Casimir inequalities for the spin-½ Heisenberg chain with bond pattern J, J, J′, J′

Each cell n ∈ ℤ has spins aₙ, bₙ, cₙ and dₙ of length ½ (ħ = 1), and

H = Σₙ [2 (aₙ·bₙ + bₙ·cₙ) + 3 (cₙ·dₙ + dₙ·aₙ₊₁)].

Bound the ground-state energy per cell, e, in exact rationals by adding angular momenta.

Bounds and percentage ranges are rounded outwards (lower ends down, upper ends up). The gap and percentages come from the printed bounds.

Averaged over n, let x = ⟨aₙ·bₙ + bₙ·cₙ⟩/2 and y = ⟨cₙ·dₙ + dₙ·aₙ₊₁⟩/2, so that e = 4x + 6y. A block here is two groups of spins, with one coupling inside each and one between them. The pairs in a group of total length A add up to [A(A + 1) − Σs(s + 1)]/2, and groups of lengths A ≥ B have a scalar product in [−B(A + 1), AB]. A block's lowest level, averaged over its images under the lattice's symmetries, is a linear inequality on the means, and a linear program combines these.

Single bonds give x ≥ −3/4 and y ≥ −3/4, so e ≥ −3 − 9/2 = −15/2 = −7.5.

Blocks of three spins:
- c₁·(b₁ + d₁) ≥ −½×(1 + 1), so x + y ≥ −1 (the last optimum had −3/2).
- d₁·(c₁ + a₂) ≥ −½×(1 + 1), so y ≥ −1/2 (was −3/4).
Then e = 4(x + y) + 2y ≥ −4 − 1 = −5. An optimal point is x = −1/2, y = −1/2. Such blocks of four, five or six gain nothing in x and y alone.

All two-group blocks of up to six among seven consecutive spins (ordered a₁, b₁, c₁, d₁, a₂, …), with 15 unknowns, stay at −5.

From above, take products of blocks in which two groups at full length are coupled to their least total spin. The projection theorem gives the moments, and a bond between blocks has their product. Periods of 1 and 2 cells were searched.
- Single spins, repeated every cell: point a₁, c₁ up and b₁, d₁ down. Then x = −1/4 and y = −1/4, so e ≤ −5/2 = −2.5.
- Pairs, repeated every cell: couple a₁ with b₁ to a singlet, so that ⟨a₁·b₁⟩ = −3/4; likewise c₁ with d₁. Then x = (−3/4 + 0)/2 = −3/8 and y = (−3/4 + 0)/2 = −3/8, so e ≤ −15/4 = −3.75.
- Up to five spins, repeated every cell: couple b₁ + d₁ (spin 1) with c₁ + a₂ (spin 1) to a singlet, so that, for example, ⟨b₁·c₁⟩ = −1/2. Then x = (0 − 1/2)/2 = −1/4 and y = −1/2, so e ≤ −4.

Numerically, weighted clusters of 13 spins certify e ≥ −4.498 (0.3 s for the best cluster tried), and a matrix-product state of bond dimension 32 certifies e ≤ −4.457 (0.8 s). The gap between the rational bounds −5 and −4 is 1.00, about 22% of |e| ≈ 4.457. By the numerical bounds, the rational lower bound's own error is 50 to 55% of that gap.

The matrix-product state has x = −0.415 and y = −0.466 (uncertified). Its excess over −5 is the sum of each inequality's slack times its multiplier:

inequality | slack | multiplier | product
x + y ≥ −1 | 0.119 | 4 | 0.476
y ≥ −1/2 | 0.034 | 2 | 0.068

These products, from the rounded means, add up to 0.544.